Is there a complete gap above band 1 of a square lattice with plane group p4?

An atom in the infinite continuum has H = −∇² + V with

V = 1.5 (cos x + cos y) − 0.6 [cos(3x + y) + cos(x − 3y)].

Lengths are in units of a/2π and energies of (2πħ/a)²/2m, for a square of side a. Reciprocal vectors G = (h, j) have integer entries, and |G|² = h² + j². Bound Δ = min E₂(k) − max E₁(k), over the whole Brillouin zone of the primitive cell.

Bounds are rounded outwards (lower ones down, upper ones up), and squared distances are rounded up. Percentages and bounds on Δ come from the printed numbers, unless marked “before rounding” or “by slope”.

Term by term, V ≥ v = −(1.5×2 + 0.6×2) = −4.2. Treated as separate oscillators (uncertified), the wells give Δ ≈ 1.3.

well at (in units of π) | per primitive cell | V | curvatures κ | quanta √(2κ) | lowest level
(1, 1) | 1 | −4.20 | 7.50, 7.50 | 3.87, 3.87 | −0.33
(0.50, 0.84) | 4 | −2.20 | 3.06, 7.20 | 2.47, 3.79 | 0.93
(0.68, 0.26) | 4 | −0.70 | 3.79, 5.10 | 2.75, 3.19 | 2.27
(0, 0) | 1 | 1.80 | 4.50, 4.50 | 3.00, 3.00 | 4.80

Symmetry and time reversal leave 1/4 of the zone, a triangle with corners Γ = (0, 0), M = (1/2, 1/2) and M′ = (1/2, −1/2), where |k|² ≤ 1/2. Plane waves up to a cutoff give upper bounds. On the rest H(k) ≥ d(G) = (|G| − |k|max)² − 4.2. If every d exceeds 0.2, subtracting Σ V|G⟩⟨G|V/(d − 0.2) over them (Schur) gives a lower matrix, whose levels below 0.2 are lower bounds at every k. Where a coarse search puts the edges, the two matrices give:

G² up to | waves | least d | E₁ at M | E₂ at X = (1/2, 0)
2 | 9 | (√4 − 0.707)² − 4.2 ≈ −2.5 | ≤ −1.20, no lower bound | ≤ 0.16, no lower bound
5 | 21 | (√8 − 0.707)² − 4.2 ≈ 0.3 | [−10.35, −1.42] | [−8.64, −0.02]
13 | 45 | (√16 − 0.707)² − 4.2 ≈ 6.6 | [−1.496, −1.478] | [−0.070, −0.056]
29 | 97 | (√32 − 0.707)² − 4.2 ≈ 20.3 | [−1.48761, −1.48754] | [−0.06350, −0.06346]

With 97 waves, the symmetry points and corners show that Δ ≤ −0.06 + 1.49 = 1.43:

k | levels for V = 0 | E₁ | E₂
Γ | 0, 1 (×4) | [−1.51, −1.50] | [0.14, 0.15]
X = (1/2, 0) | 1/4 (×2) | [−1.50, −1.49] | [−0.07, −0.06]
M | 1/2 (×4) | [−1.49, −1.48] | [−0.05, −0.04]

In between, use that H(k) − |k|² is affine in k. Cut the domain into six cells and freeze the lowest state of each centre. Its energy is at least E₁ and convex in k, so the corners prove E₁ ≤ −1.42:

corners | top Ritz value there
Γ, (1/4, 1/4), (1/2, 0) | −1.44, −1.47, −1.42
Γ, (1/2, 0), (1/4, −1/4) | −1.44, −1.42, −1.47
(1/4, −1/4), (1/2, −1/4), M′ | −1.46, −1.47, −1.45
(1/4, −1/4), (1/2, 0), (1/2, −1/4) | −1.46, −1.46, −1.47
(1/4, 1/4), (1/2, 1/4), (1/2, 0) | −1.46, −1.47, −1.46
(1/4, 1/4), M, (1/2, 1/4) | −1.46, −1.45, −1.47

For E₂, cut the domain afresh, and in each cell add to the lower matrix a large multiple of the projector on the centre's lowest state. That has rank one, so the least eigenvalue μ is still at most E₂. For any point c, μ − |k − c|² is concave in k, so its least value at the corners bounds the whole cell. With rounded entries this gives E₂ ≥ −0.14:

corners | μ there | c | squared distance to c | least difference
Γ, (1/4, 1/4), (1/2, 0) | 0.08, 0.00, −0.13 | (0.46, 0) | 0.22, 0.11, 0.01 | −0.14
Γ, (1/2, 0), (1/4, −1/4) | 0.08, −0.13, 0.00 | (0.46, 0) | 0.22, 0.01, 0.11 | −0.14
(1/4, −1/4), (1/2, −1/4), M′ | −0.01, −0.07, −0.09 | (0.5, −0.41) | 0.09, 0.03, 0.01 | −0.10
(1/4, −1/4), (1/2, 0), (1/2, −1/4) | −0.01, −0.08, −0.07 | (0.5, −0.11) | 0.09, 0.02, 0.02 | −0.10
(1/4, 1/4), (1/2, 1/4), (1/2, 0) | −0.01, −0.07, −0.08 | (0.5, 0.11) | 0.09, 0.02, 0.02 | −0.10
(1/4, 1/4), M, (1/2, 1/4) | −0.01, −0.09, −0.07 | (0.5, 0.41) | 0.09, 0.01, 0.03 | −0.10

Conversely, E₁ ≥ −1.48761 at M′ and E₂ ≤ −0.06346 at X = (1/2, 0), so Δ ≤ 1.42415. The slack is the distance to that, as a share of its size. Now bisect the worst cell repeatedly, each half keeping its parent's bound if that is better. Here the corner values and distances aren't rounded. For comparison, the last column uses only that √(E + 4.2) has slope at most 1 in k, with at least as many cells.

cells | max E₁ ≤ | min E₂ ≥ | Δ ≥ | slack | time | Δ ≥, by slope
1 + 1 | −1.21 | −0.51 | 0.70 | 51% | 9 ms | −2.41
6 + 6 | −1.42 | −0.13 | 1.29 | 9.4% | 65 ms | −0.43
24 + 24 | −1.478 | −0.071 | 1.407 | 1.2% | 0.3 s | 0.49
100 + 100 | −1.48739 | −0.06350 | 1.42389 | 0.018% | 1.2 s | 1.00

So 1.42389 ≤ Δ ≤ 1.42415, and the gap is complete. Before rounding, the cutoff's uncertainty in the two levels behind the upper bound makes up 33% of this interval. Discarding the cells whose bounds rule them out puts the maximum within 0.07 of M′ and the minimum within 0.13 of X = (1/2, 0), up to symmetry, so the gap is indirect. The oscillator estimate is about 0.91 times the gap.

The same proof at other depths gives:

V scaled by | max E₁ | min E₂ | Δ
0.25 | [0.08, 0.09] | [0.34, 0.35] | [0.25, 0.27]
0.5 | [−0.39, −0.38] | [0.30, 0.31] | [0.68, 0.70]
0.75 | [−0.92, −0.91] | [0.15, 0.16] | [1.06, 1.08]
1 | [−1.48761, −1.48739] | [−0.06350, −0.06346] | [1.42389, 1.42415]